Free energy of the spin-½ Heisenberg antiferromagnet on the edge-decorated diamond lattice at T = 4

The infinite edge-decorated diamond lattice has sites A to F in each cell (x,y,z). The bonds are A–B, A–F(0,0,−1), B–C, B–D, B–E(−1,0,0), C–F(0,−1,0), D–F, E–F and their translates, where a bare letter means cell 0. Each site has Pauli matrices σ = (X, Y, Z), and H is the sum of σᵢ·σⱼ over bonds. Bound f = −T ln tr e^(−H/T) per site.

Bounds are rounded outwards (lower ones down, upper ones up). Gaps and their scale Δ come from the printed numbers, and Δ is rounded up.

Cover the lattice with copies of a tile of N sites. The product of their Gibbs states gives Nf ≤ −T ln tr e^(−H_tile/T) + ⟨cut bonds⟩ (Gibbs–Bogoliubov). For a lower bound, put bonds related by H's symmetries in one class, and divide each coupling in the tile by the share of its class that the tiles keep. H is then the mean of that tiling's symmetric images, and as f is concave in H, Nf is at least the scaled tile's free energy.

The tile 1 = A, 2 = B, 3 = C, 4 = D, 5 = E, 6 = F has these levels.
total spin 0: the characteristic polynomial has the factor E³ + 9E² − E − 89, and the levels are −7.585, −3 − 2√3, −4.205, −3 + 2√3, 2.790
total spin 1: the characteristic polynomial has the factor E⁵ + 7E⁴ − 26E³ − 86E² + 89E + 207, and the levels are −8.751, −5, −1 − 2√2, −2.335, −1.458, −1, −1 + 2√2, 1.913, 3.632
total spin 2: the characteristic polynomial has the factor E³ − 3E² − 13E + 31, and the levels are −3.429, −1, 2.078, 3, 4.350
total spin 3: 5
With them unrounded, the trace is 3e^(2.19) + e^(1.90) + e^(1.62) + 3e^(5/4) + e^(1.05) + … ≈ 106.72, and the cut bonds average zero, so f ≤ −3.1134. Scaling 1–2, 2–3, 2–4, 4–6, 5–6 by 8/5 makes the trace 3e^(3.50) + e^(3.03) + e^(2.59) + 3e^(2) + e^(1.68) + … ≈ 229.7, so f ≥ −3.6246.

These are the bounds from the most compact tiles found, with times that leave out that search.
N | bonds kept | f ≥ | f ≤ | time
6 | 5 of 8 | −3.6246 | −3.1134 | 0.03 s
12 | 11 of 16 | −3.5430 | −3.1445 | 2 s

Now order the sites by z, then y, then x, then letter. Give each a shield, a few earlier sites, and let h be its bonds to earlier sites. By strong subadditivity, f is at least the mean over sites of ⟨h⟩ − T[S(site and shield) − S(shield)]. Each term alone is at least −T ln λmax(R), where R is e^(−h/T) traced over the site.
A has the earlier neighbour F(0,0,−1), and R = 2.227. Its shield then grows by E(−1,0,0), F(0,−1,0), F(1,−1,0), F(0,1,−1), F(1,0,−1).
B has the earlier neighbours A, E(−1,0,0), and R has eigenvalues 2.000, 2.621 (×3). Its shield then grows by F(0,−1,0), F(1,−1,0), F(0,1,−1), F(1,0,−1).
C has the earlier neighbours B, F(0,−1,0), and R has eigenvalues 2.000, 2.621 (×3).
D has the earlier neighbour B, and R = 2.227. Its shield then grows by F(1,−1,0), F(0,1,−1), F(1,0,−1), F(−1,0,0), F(1,1,−1).
E has no earlier neighbour, and R = 2.000. Its shield then grows by D, F(1,−1,0), F(1,0,−1), F(0,1,−1), F(1,1,−1), F(2,−1,0).
F has the earlier neighbours E, D, and R has eigenvalues 2.000, 2.621 (×3). Its shield then grows by F(0,1,−1), F(−1,0,0), F(1,−1,0), F(0,2,−1).
So −(2/3) ln(2.227 × 2.621 × 2.621 × 2.227 × 2.000 × 2.621) gives f ≥ −3.46. The Markov entropy decomposition instead minimizes that mean over density matrices that agree wherever their images under H's symmetries overlap, with shields grown to k sites. Its gap to the best tiling's f ≤ −3.1445 is given relative to Δ = 0.561, the most that the best lower bound lets f lie below −T ln 2.
k | unknown averages | f ≥ | gap/Δ | time
1 | 3 | −3.3792 | 42% | 0.2 s
2 | 6 | −3.3692 | 40% | 0.3 s
3 | 25 | −3.3336 | 34% | 0.6 s
4 | 99 | −3.3336 | 34% | 2 s
5 | 407 | −3.3334 | 34% | 10 s
6 | 1583 | −3.3334 | 34% | 67 s

These are some uncertified averages in the density matrices that attain those bounds, with a dash where none of them holds the sites.
average | k = 1 | k = 2 | k = 6
⟨XX⟩ on A, B | −0.314 | −0.305 | −0.288
⟨ZZ⟩ on A, E(−1,0,0) | 0.125 | 0.070 | 0.062
⟨ZZ⟩ on F(0,0,−1), E(−1,0,0) | – | −0.020 | −0.015
⟨ZZ⟩ on B, F(0,−1,0) | 0.333 | 0.333 | 0.056
⟨ZZ⟩ on D, F(1,−1,0) | – | −0.003 | −0.001
⟨ZZ⟩ on B, F(1,−1,0) | – | 0.007 | 0.0005

For comparison, the high-temperature series −T ln 2 − 2T⁻¹ − (4/3)T⁻² + 3T⁻³ is no bound. It is set beside the bounds on f here.
T | k = 4 ≥ | tiles ≤ | series
16 | −11.221 | −11.179 | −11.220
8 | −5.814 | −5.728 | −5.810
4 | −3.334 | −3.144 | −3.309
2 | −2.492 | −2.074 | −2.345
1 | −2.408 | −1.723 | −1.026